The transverse-field Ising model on a 7-site fragment of the face-centred cubic lattice, at Γ = 2

With Pauli matrices on 7 sites, H = C − Γ Σ Xᵢ and C = Σ J ZᵢZⱼ over 12 bonds:
J = 1 on 1–2, 1–3, 2–3, 2–4, 2–6, 3–4, 3–5, 3–6, 4–5, 4–6, 4–7, 6–7
Bound the lowest energy E₀.

Bounds are rounded outwards (lower ones down, upper ones up), and the values g(b) are rounded down before they are summed. Errors come from the printed bounds.

C is least, −6, in 4 configurations, such as {1,4,6} down, which frustrates 2–3, 3–5, 4–6. So −6 − 7×2 = −20 ≤ E₀ ≤ −14, the energy with every X = 1. Give each site half of its bonds' energy, of size at most ½Σ|J|. Xᵢ anticommutes with that, so E₀ ≥ −3×√(2² + 1²) − 2×√(2² + 2²) − 2×√(2² + 2.5²) ≥ −18.769. That ignores frustration. Sharing out only 0.6C, and bounding the rest by C's minimum, E₀ ≥ −0.4×6 − 3×√(2² + 0.6²) − 2×√(2² + 1.2²) − 2×√(2² + 1.5²) ≥ −18.329.

No off-diagonal element is positive, so E₀ ≥ min Hψ/ψ over configurations, for any ψ > 0 (Barta). Take ψ = r^(C/2) with r = 0.823. If flipping site i raises C by 2bᵢ, then Hψ/ψ = Σ g(bᵢ) with g(b) = −b/2 − 2×0.823ᵇ, which is at least −3.256 at b = 5, −2.918 at 4, −2.615 at 3, −2.355 at 2, −2.146 at 1, −2 at 0, −1.931 at −1, −1.953 at −2, −2.088 at −3, −2.36 at −4, −2.798 at −5. The worst configuration at each value of C:
C | configurations | down spins of the worst | Hψ/ψ
−6 | 4 | {1,4,6} | g(3) + 4g(2) + g(1) + g(0) ≥ −16.181
−4 | 16 | {1,3,4,6} | g(4) + 2g(2) + g(1) + 2g(0) + g(−1) ≥ −15.705
−2 | 40 | {1,4} | g(5) + g(2) + 3g(0) + g(−1) + g(−2) ≥ −15.495
0 | 26 | {1,6} | g(4) + g(2) + 2g(0) + g(−1) + g(−2) + g(−3) ≥ −15.245
2 | 20 | {3} | g(5) + 2g(0) + 3g(−2) + g(−3) ≥ −15.203
4 | 14 | {1,5} | 2g(2) + g(−1) + 2g(−2) + g(−3) + g(−4) ≥ −14.995
8 | 6 | {1} | g(2) + 3g(−2) + g(−3) + g(−4) + g(−5) ≥ −15.46
12 | 2 | {} | 3g(−2) + 2g(−4) + 2g(−5) ≥ −16.175
So Barta's bound is E₀ ≥ −16.181.

The eigenvector certifies −15.12630 ≤ E₀ ≤ −15.12629. It has mean X ≈ 0.93, and weight ≈ 0.12 on the 4 minima of C. Optimized Barta and Rayleigh bounds, with sizes counted after symmetry, and errors from that upper end relative to the 1.12629 that it gains below −14:
  log ψ ∝ C (1 parameter): −16.179 (93%) and −15.097 (2.6%)
  a weight per bond (7 parameters): −15.651 (47%) and −15.108 (1.6%)
  + ZᵢZⱼ at distance 2 (11 parameters): −15.240 (10%) and −15.12546 (0.074%)
  + all ZᵢZⱼ (12 parameters): −15.205 (7.0%) and −15.12597 (0.028%)
  + any function of each bᵢ (17 parameters): −15.148 (1.9%) and −15.12626 (<0.01%)
Minimizing ⟨H⟩ subject only to ⟨O†O⟩ ≥ 0 needs no enumeration. It gives −15.180 (4.8%; 40 moments) with O spanned by 1 and single Paulis, −15.180 (4.8%; 84 moments) with bond ZZ too and −15.12648 (0.017%; 410 moments, 0.3 s) with all bond strings.

The two simple lower bounds at other fields, each retuned, with wC shared out among the sites and the rest bounded by C's minimum:
Γ | w | anticommutation ≥ | r | Barta ≥ | E₀ ≤
0.25 | 0.1 | −7.56 | 0.55 | −6.74 | −6.35
1 | 0.3 | −12.17 | 0.731 | −10.26 | −9.00
3 | 0.9 | −24.50 | 0.8685 | −22.63 | −21.80
10 | 1 | −71.17 | 0.9535 | −70.58 | −70.27